Lower bounds from spin-reflection positivity for a C₁₂H₁₂ non-Kekulé diradical with one square in the Pariser–Parr–Pople model

The molecule is C₁₂H₁₂, with the SMILES [CH2]C(=C)C(=CC=C)C1=C([CH2])C=C1. Its 12 carbons, numbered in that order, have one π orbital each, and the 12 bonds are 1–2–3, 4–5–6–7, 8–9–10, 11–12, 2–4, 4–8, 8–12 and 9–11. The Hamiltonian is H = −t Σ hᵢⱼ + U Σ nᵢ↑nᵢ↓ + Σ Vᵢⱼ(nᵢ − 1)(nⱼ − 1), where hᵢⱼ = Σσ (c†ᵢσ cⱼσ + h.c.) hops along a bond. Here t = 2.4 eV and U = 11.26 eV. The geometry is idealized as flat, with bonds of 1.4 Å, regular rings, radial bonds from the rings and 120° angles in the chains; 1–2–4–5, 8–4–5–6, 2–4–8–9 and 4–5–6–7 are trans. The last sum has each pair of atoms once. At r Å apart, Vᵢⱼ is Ohno's form U/√(1 + (Ur/14.4)²) rounded to 0.01 eV, which at the shortest distances gives 7.59 eV at 1.40 Å, 6.11 eV at 1.98 Å and 5.25 eV at 2.425 Å.

E(M) is the lowest energy of this finite lattice model with 12 π electrons and Sᶻ = M, that is, with total spin at least M. We certify these energies and the spin gap.

Bounds are rounded outwards (lower ones down, upper ones up), unless marked ≈. Differences and percentages come from the printed numbers, and errors marked < are rounded up.

Atoms 1, 3, 4, 6, 9 and 12 form one sublattice, against six in the other, and we start from half the difference, M = 0. Exchange particles and holes for the down spins, with a sign on one sublattice. A state becomes a 924×924 matrix W, indexed by the occupations a of six up electrons and b of six down holes. H acts as L(W) = TW + WT + D∘W, where T is the spinless hopping, ∘ multiplies entries, and D(a, b) = ½Σᵢⱼ Vᵢⱼ(aᵢ − bᵢ)(aⱼ − bⱼ) with Vᵢᵢ = 11.26 eV. Moving one electron from atom 1 to 2 costs D = 11.26 − 7.59 = 3.67 eV. The matrix V has no eigenvalue below 1.66 eV, so the cross term −a·Vb is minus a Gram matrix.

Replacing a Hermitian W by |W| can't raise that term and changes no other, so some lowest state has W₀ ⪰ 0 (Lieb). If W ≻ 0 and L(W) ⪰ eW, then E(0) tr(W₀W) = tr(W₀L(W)) ≥ e tr(W₀W). This matrix form of Barta's bound needs only 924×924 factorizations for 853,776 amplitudes. The Hückel levels are ±5.703, ±4.435, ±3.394, ±1.837, ±1.428 and 0 (twice) eV. W = 1 has L(W) = 2T, so the lowest six give e ≈ 2×(−16.797) = −33.594 eV. The best determinant found gives −22.38636 eV and a converged Lanczos vector −23.86283 eV. Errors below are measured from the latter, as shares of the correlation energy between the two, 1.47647 eV.

The matrix exp(−βT) is a projected spin-density-wave state, and multiplying its entries by exp(−gD), a Jastrow factor, keeps it positive (β and g are in 1/eV). With tr W² = 1 and δ = 10⁻⁷ added to the diagonal, the largest e and the Rayleigh quotient bracket E(0) (a dash is below −100):

β | g = 0 | g = 0.02 | g = 0.05 | g = 0.07 | g = 0.1
0.3 | [−36, −21.7] | [−26.5, −21.5] | [−25.8, −20.9] | [−26.1, −20.4] | [−26.7, −19.5]
0.5 | [–, −22.6] | [−71, −22.96] | [−27.3, −23.07] | [−25.0, −22.94] | [−25.6, −22.5]
0.7 | [–, −22.4] | [–, −22.96] | [−40, −23.41] | [−27.4, −23.50] | [−25.6, −23.35]
1.5 | [–, −21.5] | [–, −22.3] | [−69, −23.17] | [−49, −23.48] | [−37, −23.65]
3 | [–, −21.2] | [–, −22.1] | [−93, −22.99] | [−80, −23.35] | [−67, −23.57]
10 | [–, −21.2] | [–, −22.0] | [–, −22.97] | [–, −23.33] | [–, −23.56]

The best lower bound here, at β = 0.5 and g = 0.07, errs by 77%, and the best upper bound, at β = 1.5 and g = 0.1, by 14%. The latter state's own lower bound is worse than that of W = 1. Lanczos vectors grown from W = 1 needn't be positive, so δ is tuned for their lower bounds.

steps | least eigenvalue of W | δ | E(0) ≥ | error | E(0) ≤ | error
4 | −0.03 | 0.1 | −28.79 | 334% | −19.538 | 293%
8 | −0.007 | 0.03 | −25.39 | 103% | −23.325 | 36%
12 | −0.009 | 0.1 | −27.58 | 252% | −23.785 | 5.3%
16 | −0.001 | 0.03 | −27.17 | 224% | −23.8579 | 0.33%
24 | −9×10⁻⁵ | 0.001 | −24.48 | 42% | −23.86278 | 0.0034%
32 | −10⁻⁵ | 10⁻⁴ | −23.958 | 6.4% | −23.86283 | <0.0007%

After 110 Lanczos steps, W's eigenvalues begin 0.639, 0.624, 0.174, 0.167 and 0.149, and six of the 924 are below 10⁻⁷. With δ = 10⁻⁹ it proves −23.86284 ≤ E(0) ≤ −23.86283 eV, in 16 s. Other sectors go the same way.

M | size of W | free electrons | E(M) ≥ | E(M) ≤ | E(M) − E(M − 1)
0 | 924 | −33.594 | −23.8629 | −23.8628 | –
1 | 792 | −33.594 | −23.7732 | −23.7731 | [0.0896, 0.0898]
2 | 495 | −30.738 | −21.7209 | −21.7208 | [2.0522, 2.0524]
3 | 220 | −27.064 | −19.2336 | −19.2335 | [2.4872, 2.4874]
4 | 66 | −20.276 | −14.3431 | −14.3429 | [4.8904, 4.8907]
5 | 12 | −11.406 | −7.9545 | −7.9544 | [6.3884, 6.3887]
6 | 1 | 0.000 | 0.0000 | 0.0000 | [7.9544, 7.9545]

So the ground state is a singlet, and the lowest state of higher spin is 0.0896 to 0.0898 eV above it, against 0.000 eV for free electrons.